A sum of squares for free fermions on a graph of seven sites and seven bonds

The c are fermion operators, and n = c†c. There are N particles. Enclose the lowest eigenvalue E₀ of
  H = n₂ + n₃ + n₅ − (c†₁c₂ + c†₂c₃ + 2c†₂c₄ + c†₃c₅ + 2c†₄c₅ + c†₄c₆ + c†₅c₇ + h.c.); N = 4

Bounds are rounded outwards (lower ones down, upper ones up). Unless stated otherwise, percentages come from the rounded numbers as printed.

The aim is to write the energy as a constant plus squares A†A, whose means cannot be negative. H is unchanged by complex conjugation and the site permutation (1 7)(2 5). Average the ground state over the group that these generate, and write ≃ between operators that then have equal means. Then H ≃ 2n₂ + n₃ − 4c†₁c₂ − 4c†₂c₃ − 8c†₂c₄ − 2c†₄c₆. Take
  A₁ = 5c₃ − 4c₄ + 3c₆
    A₁†A₁ = 25n₃ + 16n₄ + 9n₆ − (20c†₃c₄ − 15c†₃c₆ + 12c†₄c₆ + h.c.) ≃ 25n₃ + 16n₄ + 9n₆ − 40c†₃c₄ + 30c†₃c₆ − 24c†₄c₆
  A₂ = 6c₁ − 15c₂ + 6c₃ + 9c₄ − 3c₅ − 2c₆ − 2c₇
    A₂†A₂ = 36n₁ + 225n₂ + 36n₃ + 81n₄ + 9n₅ + 4n₆ + 4n₇ − (90c†₁c₂ − 36c†₁c₃ − 54c†₁c₄ + 18c†₁c₅ + 12c†₁c₆ + 12c†₁c₇ + 90c†₂c₃ + 135c†₂c₄ − 45c†₂c₅ − 30c†₂c₆ − 30c†₂c₇ − 54c†₃c₄ + 18c†₃c₅ + 12c†₃c₆ + 12c†₃c₇ + 27c†₄c₅ + 18c†₄c₆ + 18c†₄c₇ − 6c†₅c₆ − 6c†₅c₇ − 4c†₆c₇ + h.c.) ≃ 40n₁ + 234n₂ + 36n₃ + 81n₄ + 4n₆ − 168c†₁c₂ + 48c†₁c₃ + 72c†₁c₄ + 24c†₁c₅ − 16c†₁c₆ − 24c†₁c₇ − 216c†₂c₃ − 324c†₂c₄ + 90c†₂c₅ + 72c†₂c₆ + 108c†₃c₄ − 24c†₃c₆ − 36c†₄c₆
  A₃ = 6c†₁ + 9c†₂ + 3c†₃ + 11c†₄ + 5c†₅ + 4c†₆ − 2c†₇
    A₃†A₃ = 292 − 36n₁ − 81n₂ − 9n₃ − 121n₄ − 25n₅ − 16n₆ − 4n₇ − (54c†₁c₂ + 18c†₁c₃ + 66c†₁c₄ + 30c†₁c₅ + 24c†₁c₆ − 12c†₁c₇ + 27c†₂c₃ + 99c†₂c₄ + 45c†₂c₅ + 36c†₂c₆ − 18c†₂c₇ + 33c†₃c₄ + 15c†₃c₅ + 12c†₃c₆ − 6c†₃c₇ + 55c†₄c₅ + 44c†₄c₆ − 22c†₄c₇ + 20c†₅c₆ − 10c†₅c₇ − 8c†₆c₇ + h.c.) ≃ 292 − 40n₁ − 106n₂ − 9n₃ − 121n₄ − 16n₆ − 88c†₁c₂ − 24c†₁c₃ − 88c†₁c₄ − 24c†₁c₅ − 32c†₁c₆ + 24c†₁c₇ − 84c†₂c₃ − 308c†₂c₄ − 90c†₂c₅ − 112c†₂c₆ − 66c†₃c₄ − 24c†₃c₆ − 88c†₄c₆
  A₄ = 2c†₃ + 5c†₅ − 4c†₆ + 6c†₇
    A₄†A₄ = 81 − 4n₃ − 25n₅ − 16n₆ − 36n₇ − (10c†₃c₅ − 8c†₃c₆ + 12c†₃c₇ − 20c†₅c₆ + 30c†₅c₇ − 24c†₆c₇ + h.c.) ≃ 81 − 36n₁ − 25n₂ − 4n₃ − 16n₆ − 60c†₁c₂ − 24c†₁c₃ + 48c†₁c₆ − 20c†₂c₃ + 40c†₂c₆ + 16c†₃c₆
  (Σn − 4) ≃ −4 + 2n₁ + 2n₂ + n₃ + n₄ + n₆, whose mean is 0
Let W = A₁†A₁ + A₂†A₂ + A₃†A₃ + A₄†A₄ + 24(Σn − 4), and compare it with the energy term by term:
operator | coefficient in W | in 80H
c†₁c₂ | −168 − 88 − 60 = −316 | −320
c†₂c₃ | −216 − 84 − 20 = −320 | −320
c†₂c₄ | −324 − 308 = −632 | −640
c†₄c₆ | −24 − 36 − 88 = −148 | −160
n₂ | 234 − 106 − 25 + 24·2 = 151 | 160
n₃ | 25 + 36 − 9 − 4 + 24 = 72 | 80
c†₃c₄ | −40 + 108 − 66 = 2 | 0
c†₃c₆ | 30 − 24 − 24 + 16 = −2 | 0
n₄ | 16 + 81 − 121 + 24 = 0 | 0
n₆ | 9 + 4 − 16 − 16 + 24 = 5 | 0
n₁ | 40 − 40 − 36 + 24·2 = 12 | 0
c†₁c₃ | 48 − 24 − 24 = 0 | 0
c†₁c₄ | 72 − 88 = −16 | 0
c†₁c₅ | 24 − 24 = 0 | 0
c†₁c₆ | −16 − 32 + 48 = 0 | 0
c†₁c₇ | −24 + 24 = 0 | 0
c†₂c₅ | 90 − 90 = 0 | 0
c†₂c₆ | 72 − 112 + 40 = 0 | 0
1 | 292 + 81 + 24·(−4) = 277 | 0
So 80H ≃ W − 277 − 12n₁ + 9n₂ + 8n₃ − 5n₆ − 4c†₁c₂ + 16c†₁c₄ − 8c†₂c₄ − 2c†₃c₄ + 2c†₃c₆ − 12c†₄c₆. As ⟨W⟩ ≥ 0 and products of n's have means in [0, 1] and the other terms in [−½, ½], E₀ ≥ (−277 − 12 − 5 − 2 − 8 − 4 − 1 − 1 − 6)/80 = −3.95.

For an upper bound, take the product (unnormalized; a ket lists its sites' occupations, and its own creation operators stand in the order of those sites):
  |110100⟩ + 2|110010⟩ + 4|110001⟩ + 2|101001⟩ + 3|100110⟩ + 6|100101⟩ + 4|100011⟩ + |010110⟩ + 3|010101⟩ + 2|010011⟩ + |000111⟩ on sites 1, 2, 3, 4, 5 and 7, with ⟨c†₁c₂⟩ = ⟨c†₅c₇⟩ = 29/101, ⟨c†₂c₃⟩ = ⟨c†₃c₅⟩ = 8/101, ⟨c†₂c₄⟩ = ⟨c†₄c₅⟩ = 32/101, ⟨n₂⟩ = ⟨n₅⟩ = 35/101, ⟨n₃⟩ = 4/101
  |1⟩ on site 6
The blocks are created one after another. Between two of them, hopping has mean 0, and densities are independent. This gives −4·(29/101) − 4·(8/101) − 8·(32/101) = −4 from the hopping and 2·(35/101) + 4/101 = 74/101 from the site terms. So ⟨H⟩ = −330/101 ≤ −3.2673.

Hence −3.95 ≤ E₀ ≤ −3.2673, a gap of 17% of the energy that the trial state gains by hopping (4). Numerically (uncertified) E₀ ≈ −3.6446, so the upper bound has 55% of the slack. Of the unrounded lower bound's slack in the ground state, in shares rounded to add up, the squares in turn hold 4%, 2%, 2%, 4%, and the leftover terms 88%.